Pairing of 7 active electrons in shells of a cubic grain: quasi-spin bounds

Above eleven frozen levels, the model keeps five levels at ε = 0, 2, 3, 5, 6 (in model units), with room for 3, 6, 4, 6, 6 time-reversed pairs. Of the 7 electrons, one in level 4 stays unpaired (seniority 1), and its fixed energy 5 is left out. With p_j pairs in level j, and S₊ = Σ S_j₊ creating a pair in any state,
H = 4 p₂ + 6 p₃ + 10 p₄ + 12 p₅ − G S₊S₋, G = 1.5.
Bound the lowest energy E in this sector.

Bounds are rounded outwards (lower ones down, upper ones up), and the terms that go into them to the safe side. Gaps come from the printed numbers, unless stated otherwise.

Blocking leaves Ω = 3, 6, 4, 5, 6 places for 3 pairs. The levels are quasi-spins 3/2, 3, 2, 5/2, 3, with S_j₊S_j₋ = p_j(Ω_j − p_j + 1). The Fermi sea p = (3, 0, 0, 0, 0) gives E ≤ 0 − 1.5·(3·1) = −4.5. The total quasi-spin is ≤ 12, so its Casimir gives S₊S₋ ≤ 3·22 = 66 and E ≥ 0 − 1.5·66 = −99. The state φ that attains 66 fills each level to 1/8, and has energy (1/8)·170 − 99 ≤ −77.7.

Cauchy–Schwarz. With weights w = 0.153, 0.27, 0.17, 0.19, 0.217 of sum 1, S₊S₋ ≤ Σ S_j₊S_j₋/w_j, so H ≥ Σ f_j(p_j) with convex f_j:
f₁ = −(1.5/0.153) p(4 − p), increments −29.4, −9.8, 9.8
f₂ = 4 p − (1.5/0.27) p(7 − p), increments −29.3, −18.2, −7.1, 4.0, 15.1, 26.2
f₃ = 6 p − (1.5/0.17) p(5 − p), increments −29.3, −11.6, 6.0, 23.6
f₄ = 10 p − (1.5/0.19) p(6 − p), increments −29.5, −13.7, 2.1, 17.9, 33.7
f₅ = 12 p − (1.5/0.217) p(7 − p), increments −29.5, −15.6, −1.8, 12.0, 25.8, 39.6
The 3 smallest increments end at −29.4 (next: −29.3) and give p = (1, 0, 0, 1, 1), so E ≥ −29.42 + 0 + 0 − 29.48 − 29.48 ≥ −88.4.

Schur complement. The state φ draws 3 of 24 places without replacement, so its energy variance is (3·21/23)·[1604/24 − (170/24)²] ≤ 45.64. Orthogonal to φ the quasi-spin is ≤ 11, so S₊S₋ ≤ 2·21 and H ≥ 0 − 1.5·42 = −63. The lower root of (−77.75 − E)(−63 − E) = 45.64 gives E ≥ −80.38.

Two-level pieces. Write H as a sum of four pieces, each with one step of the spectrum and a share of G, so that E is at least the sum of their minima. With q pairs above level k, a piece is tridiagonal in q, for two quasi-spins that Perron–Frobenius makes maximal.
k | piece | quasi-spins | q | lowest ≥
1 | 4 q − 0.465 S₊S₋ | 3/2, 21/2 | 0 to 3 | −20.728
2 | 2 q − 0.285 S₊S₋ | 9/2, 15/2 | 0 to 3 | −15.454
3 | 4 q − 0.54 S₊S₋ | 13/2, 11/2 | 0 to 3 | −30.950
4 | 2 q − 0.21 S₊S₋ | 9, 3 | 0 to 3 | −12.705
Piece 1 has diagonal (−1.395, −7.625, −11.995, −14.505) and off-diagonal −0.465·(√63, √160, √171). Shifted by 20.728, its pivots are 19.3, 12.4, 5.94, 0.0011 > 0.
Piece 2 has diagonal (−5.985, −6.835, −6.545, −5.115) and off-diagonal −0.285·(√315, √448, √351). Shifted by 15.454, its pivots are 9.47, 5.92, 2.76, 0.0058 > 0.
Piece 3 has diagonal (−17.82, −14.9, −9.82, −2.58) and off-diagonal −0.54·(√363, √480, √351). Shifted by 30.950, its pivots are 13.1, 7.99, 3.61, 0.0041 > 0.
Summing all four, E ≥ −79.84.

Barta. No off-diagonal element of H is positive, so E is at least the least local energy Hψ/ψ of any ψ > 0. With the amplitude Π x_j^p_j on each placement of the 3 pairs, Hψ/ψ = Σ 2ε_j p_j − G[3 + (Σ p_j/x_j)(Σ (Ω_j − p_j) x_j)]. For x = 1, 0.8802, 0.8305, 0.7461, 0.7101, the five lowest of the 35 fillings p and the highest are
(0, 0, 0, 3, 0): 30 − 1.5·(3 + 4.02091·17.356) ≥ −79.181
(0, 3, 0, 0, 0): 12 − 1.5·(3 + 3.40832·16.9537) ≥ −79.176
(3, 0, 0, 0, 0): 0 − 1.5·(3 + 3·16.5943) ≥ −79.175
(0, 0, 0, 0, 3): 36 − 1.5·(3 + 4.22476·17.464) ≥ −79.172
(0, 0, 3, 0, 0): 18 − 1.5·(3 + 3.61229·17.1028) ≥ −79.171
(1, 0, 0, 0, 2): 24 − 1.5·(3 + 3.81651·17.1741) ≥ −78.818
So E ≥ −79.181.

The projected BCS state (S₁₊ + 0.88 S₂₊ + 0.83 S₃₊ + 0.75 S₄₊ + 0.71 S₅₊)³|blocked⟩/3! has a squared norm of about 622, the t³ coefficient of (1 + t)³ (1 + 0.7744 t)⁶ (1 + 0.6889 t)⁴ (1 + 0.5625 t)⁵ (1 + 0.5041 t)⁶. It has ⟨p⟩ ≈ 0.534, 0.852, 0.511, 0.530, 0.574 and, from unrounded values, Σ 2ε_j⟨p_j⟩ ≤ 18.6552 and ⟨S₊S₋⟩ ≥ 65.132, so E ≤ 18.6552 − 1.5·65.132 ≤ −79.042. Barta's least and greatest local energies Hψ/ψ for a converged ψ > 0 (35 components, 10 ms) give −79.044 ≤ E ≤ −79.043, with ⟨p⟩ ≈ 0.533, 0.855, 0.513, 0.526, 0.574. That upper bound is a gain of 74.543 on the sea, of which this projected state misses 0.0013%.

The column G = 1.5 gives the gap from each lower bound above to −79.043, as a share of that gain. The other two use their own gains, and retuned, unrounded bounds.
method | G = 0.375 | G = 1.5 | G = 6 | time
Casimir | 208% | 27% | 5.9% | <1 ms
Cauchy–Schwarz | 30% | 13% | 10% | 30 ms
Schur | 129% | 1.8% | 0.015% | <1 ms
two-level pieces | 31% | 1.1% | 0.054% | 50 ms
Barta | 8.7% | 0.19% | 0.0086% | 30 ms